Flux 0 or π in the t–J model on the sawtooth chain

Spin-½ electrons move on an infinite one-dimensional lattice with sites A and B in each cell, and the operators c are projected so that no site is doubly occupied. Each cell's bonds, with the far end's cell offset in brackets, are of two types:
  α (base): A–A(1), with t = 1, J = 0.5
  β (teeth): A–B, B–A(1), with t = 1.4, J = 0.98
Coordination numbers are 4 for A, and 2 for B.

  H = Σ_bonds [−t T_ij + J(S_i·S_j − (1/4) n_i n_j)],

with T_ij = Σ_σ (c†_iσ c_jσ + h.c.), n_i = n_i↑ + n_i↓ and S_i the spin at i. In a second model t has the opposite sign on A–A(1), in every cell. Which has the lower ground-state energy per site e, at n = 1/6, 1/4, 1/2, 2/3 and 3/4 electrons per site?

Bounds are rounded outwards (lower ones down, upper ones up). Gaps come from the printed numbers.

Only the product of signs around a ring matters. The mean diagonal element of the k-th power of the matrix −t_ij sums closed walks of k steps. For k = 2 to 5 it is 4.92, −5.88, 41.7296 and −106.232 in the first model, and 4.92, 5.88, 41.7296 and 106.232 in the second, so rings of three sites tell them apart.

Lower bounds come from Anderson's argument. In a symmetry-averaged state equivalent terms have equal means, so one cell of H − μ Σ n_i has the same mean as any cluster operator h with the same total coefficient for each type of term. That mean is at least the lowest level of h over all particle numbers. In the second model the symmetries may change signs of c, so within a type a hopping on a reversed bond counts with a minus sign. The coefficients are optimized on the sites A0 B0 A1 B1 A2, and then on A0 B0 A1 B1 A2 B2 A3 B3 A4, there with T_ij and S_i·S_j allowed on further pairs, in 2 s a point. Sites are named by position, so B1 is site B of cell 1. Upper bounds are from matrix-product states of bond dimension up to 56. The gap between the two is given relative to the energy that the upper bound gains over uncorrelated sites, filled at random.

For the first model at n = 1/2, with sites numbered from 1 as listed, the coefficients on five sites, at μ = −0.36, round to
  h = −(T_13 + T_35)/2 − 0.73(T_12 + T_45)/2 − 2.07(T_23 + T_34)/2 + 0.5(S_1·S_3 + S_3·S_5)/2 + 0.44(S_1·S_2 + S_4·S_5)/2 + 1.52(S_2·S_3 + S_3·S_4)/2 − 0.125(n_1 n_3 + n_3 n_5)/2 − 0.08(n_1 n_2 + n_4 n_5)/2 − 0.41(n_2 n_3 + n_3 n_4)/2 − 0.1(n_1 + n_5)/2 + 0.46 n_3 + 0.36(n_2 + n_4)/2.
With 0, 1, 2, … electrons the lowest levels are about 0.00, −1.53, −2.296, −2.297, −2.03, −0.74. The proved minimum gives e ≥ [−2.2969 − 0.36]/2 ≥ −1.3285. A separate certificate, not shown, has less rounded coefficients, and its own minimum over all particle numbers gives −1.3284.

For the second, the coefficients on five sites, at μ = −1.96, round to
  h = (T_13 + T_35)/2 − 1.389(T_12 + T_45)/2 − 1.411(T_23 + T_34)/2 + 0.5(S_1·S_3 + S_3·S_5)/2 + 0.98(S_1·S_2 + S_4·S_5)/2 + 0.98(S_2·S_3 + S_3·S_4)/2 − 0.125(n_1 n_3 + n_3 n_5)/2 − 0.245(n_1 n_2 + n_4 n_5)/2 − 0.245(n_2 n_3 + n_3 n_4)/2 + 0.984(n_1 + n_5)/2 + 0.976 n_3 + 1.96(n_2 + n_4)/2.
The levels are about 0.000, −0.024, −0.024, −0.024, 0.97, 2.47. The proved minimum gives e ≥ [−0.0240 − 1.96]/2 = −0.9920.

The table's other lower bounds, including all those on 9 sites, come from separate certificates that are not shown. Unless stated otherwise, what follows uses the better lower bound in each row.
n | model | lower bound, 5 sites | lower bound, 9 sites | upper bound | uncorrelated sites | gap
1/6 | first | −0.6623 | −0.6311 | −0.6155 | −0.0085 | 2.6%
1/6 | second | −0.3334 | −0.3327 | −0.3324 | −0.0085 | 0.093%
1/4 | first | −0.9158 | −0.8808 | −0.8554 | −0.0192 | 3.0%
1/4 | second | −0.4985 | −0.4980 | −0.4976 | −0.0192 | 0.084%
1/2 | first | −1.3284 | −1.2654 | −1.2347 | −0.0769 | 2.7%
1/2 | second | −0.9920 | −0.9916 | −0.9915 | −0.0769 | 0.011%
2/3 | first | −1.3022 | −1.2599 | −1.2352 | −0.1367 | 2.2%
2/3 | second | −1.0731 | −1.0473 | −1.0375 | −0.1367 | 1.1%
3/4 | first | −1.2296 | −1.1935 | −1.1724 | −0.1730 | 2.1%
3/4 | second | −1.0478 | −1.0209 | −1.0115 | −0.1730 | 1.1%

The second energy minus the first lies, at
  n = 1/6: between −0.3327 + 0.6155 = 0.2828 and −0.3324 + 0.6311 = 0.2987, so the first model is lower.
  n = 1/4: between −0.4980 + 0.8554 = 0.3574 and −0.4976 + 0.8808 = 0.3832, so the first model is lower.
  n = 1/2: between −0.9916 + 1.2347 = 0.2431 and −0.9915 + 1.2654 = 0.2739, so the first model is lower.
  n = 2/3: between −1.0473 + 1.2352 = 0.1879 and −1.0375 + 1.2599 = 0.2224, so the first model is lower.
  n = 3/4: between −1.0209 + 1.1724 = 0.1515 and −1.0115 + 1.1935 = 0.182, so the first model is lower.
The 5-site bounds already decide n = 1/6, 1/4, 1/2, 2/3 and 3/4.